Four spin-½ fermions on a ring with a barrier

Four spin-½ fermions (ħ = m = 1) move in the continuum on a ring of circumference 6, with −3 ≤ x ≤ 3, in the potential v(x) = 0.5χ[−0.25, 0.25], where χ is 1 on its interval and 0 elsewhere. They have the softened dipolar repulsion w(r) = 1/(r² + 0.5625)^(3/2) along the chord r = (6/π)|sin(πΔx/6)|. E is the lowest singlet without flux. What does a flux Φ of half a quantum do?

Bounds, including those on w and one-particle levels, are rounded outwards (lower ones down, upper ones up). Gaps come from the printed numbers.

The lowest one-particle levels are:
Φ | orbital | free wavenumber | energy to first order in v | certified at least
0 | 1 | 0 | 0 + 0.042 | 0.034
0 | 2, 3 | ±(1/3)π | 0.548 + 0.042 ± 0.040 | 0.550, 0.628
0 | 4, 5 | ±(2/3)π | 2.193 + 0.042 ± 0.034 | 2.200, 2.271
0 | 6, 7 | ±π | 4.935 + 0.042 ± 0.027 | 4.949, 5.004
½ | 1, 2 | ±(1/6)π | 0.137 + 0.042 ± 0.041 | 0.137, 0.211
½ | 3, 4 | ±(1/2)π | 1.234 + 0.042 ± 0.038 | 1.237, 1.314
Dropping w gives E ≥ 2 × 0.034 + 2 × 0.550 = 1.168, and w ≥ w(6/π) ≥ 0.115 for each of six pairs raises that to 1.858.

A preliminary trial state gives E ≤ 3.93. Bazley's inequality w ≥ P[P(w + c)⁻¹P]⁻¹P − c holds for any projection P and shift c > 0. If P keeps the orbital products with energy under the cutoff 3.93 + 6c, all others stay at or above 3.93, and a finite matrix gives the bound. Projected singly, the pairs in the orbitals (1,1,2,2), even or odd under exchange, would trade means for harmonic means:
pair | number | ⟨w⟩ | 1/⟨1/(w + 0.3)⟩ − 0.3
(1,1) even | 1 | 0.637 | 0.346
(1,2) odd | 3 | 0.630 − 0.410 ≈ 0.220 | 0.182
(1,2) even | 1 | 0.630 + 0.410 ≈ 1.040 | 0.654
(2,2) even | 1 | 0.738 | 0.358
First order is about 1.168 + 0.637 + 3 × 0.220 + 1.040 + 0.738 ≈ 4.243. The cutoff 5.73 keeps 46 singlets and gives 3.768. The best trial state's main configurations in the first eight orbitals have these uncertified weights.
orbitals | energy | in that matrix's lowest state | in the best trial state
(1,1,2,2) | 2 × 0.034 + 2 × 0.550 = 1.168 | 0.8418 | 0.7812
(1,1,3,3) | 2 × 0.034 + 2 × 0.628 = 1.324 | 0.0726 | 0.1280
(1,2,3,4) | 0.034 + 0.550 + 0.628 + 2.200 = 3.412 | 0.0302 | 0.0425
(2,2,3,3) | 2 × 0.550 + 2 × 0.628 = 2.356 | 0.0339 | 0.0197
(1,2,2,3) | 0.034 + 2 × 0.550 + 0.628 = 1.762 | 0.0057 | 0.0046
(1,1,2,6) | 2 × 0.034 + 0.550 + 4.949 = 5.567 | 0.0023 | 0.0033
(1,1,3,7) | 2 × 0.034 + 0.628 + 5.004 = 5.700 | 0.0019 | 0.0028
all others | – | 0.0116 | 0.0179

Rayleigh–Ritz gives upper bounds, and gaps are relative to w's effect, 2.74.
c | cutoff | states | lower | upper | gap | time
0.3 | 5.73 | 46 | 3.76 | 3.94 | 6.6% | 50 ms
1 | 9.93 | 115 | 3.876 | 3.920 | 1.6% | 50 ms
2 | 15.93 | 323 | 3.9053 | 3.9114 | 0.22% | 0.11 s
5 | 33.93 | 1534 | 3.91004 | 3.91037 | 0.012% | 1.6 s
So 3.91004 ≤ E ≤ 3.91037. The trial state has ⟨Σw⟩ ≈ 2.50 and largest natural occupations 1.898, 1.678, 0.353, 0.059.

The same method encloses the other states.
state | bound without w | main orbitals and weight | lower | upper | minus E
lowest triplet at Φ = 0 | 1.246 | (1,1,2,3), 94% | 3.7729 | 3.7754 | [−0.13747, −0.13464]
lowest quintet at Φ = 0 | 3.412 | (1,2,3,4), 99% | 5.340016 | 5.340104 | [1.429646, 1.430064]
lowest singlet at Φ = ½ | 0.696 | (1,1,2,2), 93% | 3.39890 | 3.39920 | [−0.51147, −0.51084]
lowest triplet at Φ = ½ | 1.722 | (1,1,2,3), 91% | 4.2431 | 4.2457 | [0.33273, 0.33566]
lowest quintet at Φ = ½ | 2.899 | (1,2,3,4), 99% | 4.832541 | 4.832619 | [0.922171, 0.922579]
The flux lowers the ground state by between 0.37370 and 0.37650. The ground state is a triplet at Φ = 0 and a singlet at Φ = ½.

Other repulsions give:
w | ground state at Φ = 0 | at Φ = ½ | shift
0.1/(r² + 0.5625)^(3/2) | singlet [1.47143, 1.47151] | singlet [0.98936, 0.98943] | [−0.48215, −0.48200]
0.25/(r² + 0.5625)^(3/2) | singlet [1.91044, 1.91081] | singlet [1.41669, 1.41702] | [−0.49412, −0.49342]
0.5/(r² + 0.5625)^(3/2) | triplet [2.5547, 2.5559] | singlet [2.10352, 2.10445] | [−0.45238, −0.45025]
1.5/(r² + 0.5625)^(3/2) | triplet [4.9159, 4.9251] | singlet [4.6064, 4.6080] | [−0.3187, −0.3079]